A ground-state bootstrap for a spin-½ chain with YXY, XX and XZ terms

Each site n ∈ ℤ has a spin ½, with Pauli matrices Xₙ, Yₙ, Zₙ, and

H = Σₙ [−YₙXₙ₊₁Yₙ₊₂ − XₙXₙ₊₁ + 1.5 XₙZₙ₊₁].

Without a trial state, bound ⟨Zₙ⟩ and the energy per site, e, in every translation-invariant ground state.

Bounds are rounded outwards (lower ones down, upper ones up). Widths and percentages come from the printed bounds.

A ground state is stationary and no local operator A can lower its energy, so ⟨[H, A]⟩ = 0 and ⟨A†[H, A]⟩ ≥ 0. Here

[H, Xₙ] = 2i(1.5Xₙ₋₁Yₙ + Yₙ₋₂Xₙ₋₁Zₙ + ZₙXₙ₊₁Yₙ₊₂),
[H, Yₙ] = 2i(−1.5Xₙ₋₁Xₙ − Xₙ₋₁Zₙ − ZₙXₙ₊₁ + 1.5ZₙZₙ₊₁ − Yₙ₋₁ZₙYₙ₊₁),
[H, Zₙ] = 2i(Xₙ₋₁Yₙ + YₙXₙ₊₁ − 1.5YₙZₙ₊₁ − Yₙ₋₂Xₙ₋₁Xₙ + Yₙ₋₁YₙYₙ₊₁ − XₙXₙ₊₁Yₙ₊₂).

A semidefinite program over locally translation-invariant density matrices on four spins gives only ⟨Zₙ⟩ ≥ −1. Each line adds one equation, or the real part of one inequality, rescaled and with its strings translated to the origin. It was picked for its gain and brevity, from up to 12 violated ones tried at that step. Its value at the previous optimum and the program's new bound follow.
- A = 2Y₁ + Y₂ − 2iZ₁Z₂: ⟨18X₁X₂ − 27X₁Z₂ − 6Y₁Y₂ − 6Z₁X₂ − 4Z₁Z₂ + 8X₁Z₃ + 4Z₁X₃ − 6Z₁Z₃ + 13Y₁X₂Y₃⟩ ≥ 12 (was −10.00), and now ⟨Zₙ⟩ ≥ −0.776.
- A = Y₁: ⟨3X₁X₂ + 2X₁Z₂ + 2Z₁X₂ − 3Z₁Z₂ + 2Y₁Z₂Y₃⟩ = 0 (was −2.45), and now ⟨Zₙ⟩ ≥ −0.658.
- A = 2X₂ + iY₂ − 2iX₁Y₂: ⟨2X₁ + 6Z₁ + 10X₁X₂ − 27X₁Z₂ − 4X₁X₂X₃ + 6X₁X₂Z₃ + 13Y₁X₂Y₃⟩ ≥ 12 (was 6.81), and now ⟨Zₙ⟩ ≥ −0.576.
- A = Y₁Z₂: ⟨3Z₁ + 2Y₁Y₂ − 3X₁X₂Z₃ − 2X₁Z₂Z₃ + 2Y₁Y₂X₃ − 3Y₁Y₂Z₃ − 2Y₁X₂X₃Y₄⟩ = 0 (was −1.78), and now ⟨Zₙ⟩ ≥ −0.521.

Starting afresh from ⟨Zₙ⟩ ≤ 1:
- A = Z₁Y₂: ⟨2Y₁Y₂ + 2X₁Y₂Y₃ − 2Z₁Z₂X₃ + 3Z₁Z₂Z₃ − 2Y₁X₂X₃Y₄⟩ = 0 (was 3.00), and now ⟨Zₙ⟩ ≤ 0.806.
- A = 2X₂ − iY₂ − 2iX₁Y₂: ⟨2X₁ + 6Z₁ − 10X₁X₂ + 27X₁Z₂ − 4X₁X₂X₃ + 6X₁X₂Z₃ − 13Y₁X₂Y₃⟩ ≤ −12 (was 12.12), and now ⟨Zₙ⟩ ≤ 0.644.
- A = X₁Y₂: ⟨3X₁ + 2Z₁ − 3X₁Y₂Y₃ + 2X₁Z₂X₃ − 3X₁Z₂Z₃ − 2Y₁X₂Z₃Y₄⟩ = 0 (was 2.26), and now ⟨Zₙ⟩ ≤ 0.560.
- A = Y₁: ⟨3X₁X₂ + 2X₁Z₂ + 2Z₁X₂ − 3Z₁Z₂ + 2Y₁Z₂Y₃⟩ = 0 (was −1.72), and now ⟨Zₙ⟩ ≤ 0.528.

Starting afresh from e ≤ 1.735:
- A = X₂ + Z₂ − iX₁Y₂: ⟨11X₁X₂ − 17X₁Z₂ − 2Z₁X₂ + 3Z₁Z₂ − 4X₁X₃ + 6X₁Z₃ + 12Y₁X₂Y₃ − 2Y₁Z₂Y₃⟩ ≥ 10 (was −25.93), and now e ≤ −0.180.
- A = 2X₂ − 2iX₁Y₂ − iY₁X₂: ⟨14X₁X₂ − 55X₁Z₂ − 8Y₁Y₂ − 4Z₁X₂ − 6Z₁Z₂ − 12X₁Z₃ + 26Y₁X₂Y₃ + 4Y₁Z₂Y₃⟩ ≥ 24 (was −8.67), and now e ≤ −0.598.
- A = Z₁ − iY₁X₂ − iZ₁Y₂: ⟨15X₁X₂ − 7X₁Z₂ − 2Z₁X₂ + 3Z₁Z₂ − 4X₁X₃ − 4X₁Z₃ + 12Y₁X₂Y₃ + 2Y₁Z₂Y₃⟩ ≥ 4 (was −2.46), and now e ≤ −0.625.

The state may be averaged over complex conjugation and over the Pauli strings that commute with H, which settles many equations. With the remaining ones that fit the window (for single strings A within it), and the inequalities of all A on k adjacent spins, the bounds are as follows. Widths are those of e, relative to the estimate |e| ≈ 1.56728 from the trial state below.

spins | k | equations | ⟨Zₙ⟩ | e | width / |e| | time
3 | 1 | 1 | −0.787 to 0.764 | −2.006 to 0.001 | 128% | 0.06 s
4 | 2 | 6 | −0.468 to 0.488 | −1.715 to −0.824 | 57% | 0.1 s
5 | 3 | 28 | −0.436 to 0.450 | −1.658 to −1.145 | 33% | 1 s
6 | 3 | 120 | −0.423 to 0.441 | −1.592 to −1.178 | 26% | 26 s

A matrix-product state of bond dimension 32 has ⟨Zₙ⟩ = 0.4166 and proves e ≤ −1.56728. On five spins:

conditions | ⟨Zₙ⟩
equations only | −0.566 to 0.513
equations, k = 1 | −0.528 to 0.496
equations, k = 2 | −0.445 to 0.459
equations, k = 3 | −0.436 to 0.450
e ≤ −1.56728 only | −0.476 to 0.502
equations, k = 3, e ≤ −1.56728 | −0.377 to 0.434

On five spins positivity alone gives e ≥ −1.658, and commutators add nothing to these digits. Without a trial state, the best bounds are −0.423 ≤ ⟨Zₙ⟩ ≤ 0.441 and −1.592 ≤ e ≤ −1.178. They come from the first table's row for six spins. The programs' certificates are not printed.